Saturation field of competing exchange on a partly diamond-decorated Shastry–Sutherland lattice, J = (1, −2, 0.6)

Spins 1/2 sit on the infinite Shastry–Sutherland lattice with each bond of one kind replaced by a bonded pair of sites, each joined to both its ends. Its 2D cell has eight sites (A1 to A4, B1 to B4), and A2(0,1) is A2 shifted by (0,1) cells. Each cell's 18 bonds form three symmetry classes:
class 1, J₁ = 1: A1–A2, A1–A2(0,1), A1–A3, A1–A3(−1,0), A2–A4, A2–A4(−1,0), A3–A4, A3–A4(0,1) (original bonds, making a connected net)
class 2, J₂ = −2: A1–B3, A1–B4, A2–B1, A2–B2, A3–B1, A3–B2, A4–B3(1,−1), A4–B4(1,−1) (making squares)
class 3, J₃ = 0.6: B1–B2, B3–B4 (making dimers)
H = Σ J Sᵢ·Sⱼ − h Σ Sᶻᵢ counts each bond once, with ħ = 1. Bound h*, the least h at which the fully polarized state is a ground state.

Bounds are rounded outwards (lower ones down, upper ones up). Gaps come from the printed bounds.

Let p₁, p₂, p₃ average the singlet projector Π = 1/4 − S·S by class, and n average ν = 1/2 − Sᶻ. A cell's energy exceeds the polarized state's by −8p₁ + 16p₂ − 1.2 p₃ + 8hn. Since 0 ≤ Πᵢⱼ ≤ νᵢ + νⱼ, and the antiferromagnetic couplings sum to 4 at A1 and 0.6 at B1, h* ≤ 4.

Give a magnon, or one flipped spin, the amplitudes u = 5, −5, −5, 5, −2, −2, 2, 2 on A1, A2, A3, A4, B1, B2, B3, B4 in every cell. A bond's Π is then (Δu)²/2, and by class Σ(Δu)² is 8 × 10² = 800, 8 × 3² = 72 and 0. So h* ≥ (800 − 2 × 72)/(2 × 116) = 82/29 > 2.827.

This optimized state lies below the polarized one for h under its entry, by interval arithmetic.
state | h* ≥
one magnon, with Bloch phases (0°, 0°) per cell | 2.828
A search for compact bound states of two, three or four magnons found none that beats one magnon.

Spread the coefficients of −8p₁ + 16p₂ − 1.2 p₃ + 8hn over a cluster to make an operator W, perhaps with added terms whose weights cancel over equivalent places. If W ≥ 0, then summing its symmetry copies shows that no state lies below the polarized one, so h* ≤ h. Here is one of 12 clusters tried with tuned weights, the best trade-off of bound and simplicity in its size range:
I, A1 with four of its six neighbours: A1, B3, B4, A2(0,1), A3(−1,0)
The table has the best h at which a search by Newton's method certified each, to 0.001, with the number of free weights in brackets.
cluster | sites | equal weights | tuned weights | added pair terms | added three-site terms | gap relative to 2.828 | seconds
I | 5 | 2.840 | 2.829 (1) | none free | none free | 0.035% | 0.3

At h = 2.83, number the sites of I from 1 to 5 and share out these weights evenly:
Π, class 1, total −8: −8 over 1–4, 1–5
Π, class 2, total 16: 16 over 1–2, 1–3
Π, class 3, total −1.2: −1.2 over 2–3
ν, A sites, total 11.32: 3.32 over 1; 8 over 4, 5
ν, B sites, total 11.32: 11.32 over 2, 3
With 1 to 5 flipped spins, W's lowest levels are 0.0022, 2.7, 8.3, 15, 23. Interval Cholesky factorization proves W ≥ 0.0022 outside the polarized state, where it vanishes, so h* ≤ 2.83. The table's 2.829 comes from a separate certificate at that h, with the weights tuned to seven decimals.

The best upper bound is the table's entry for I with tuned weights, whose certificate isn't printed. So 2.828 ≤ h* ≤ 2.829. The two sides are only 0.001 apart.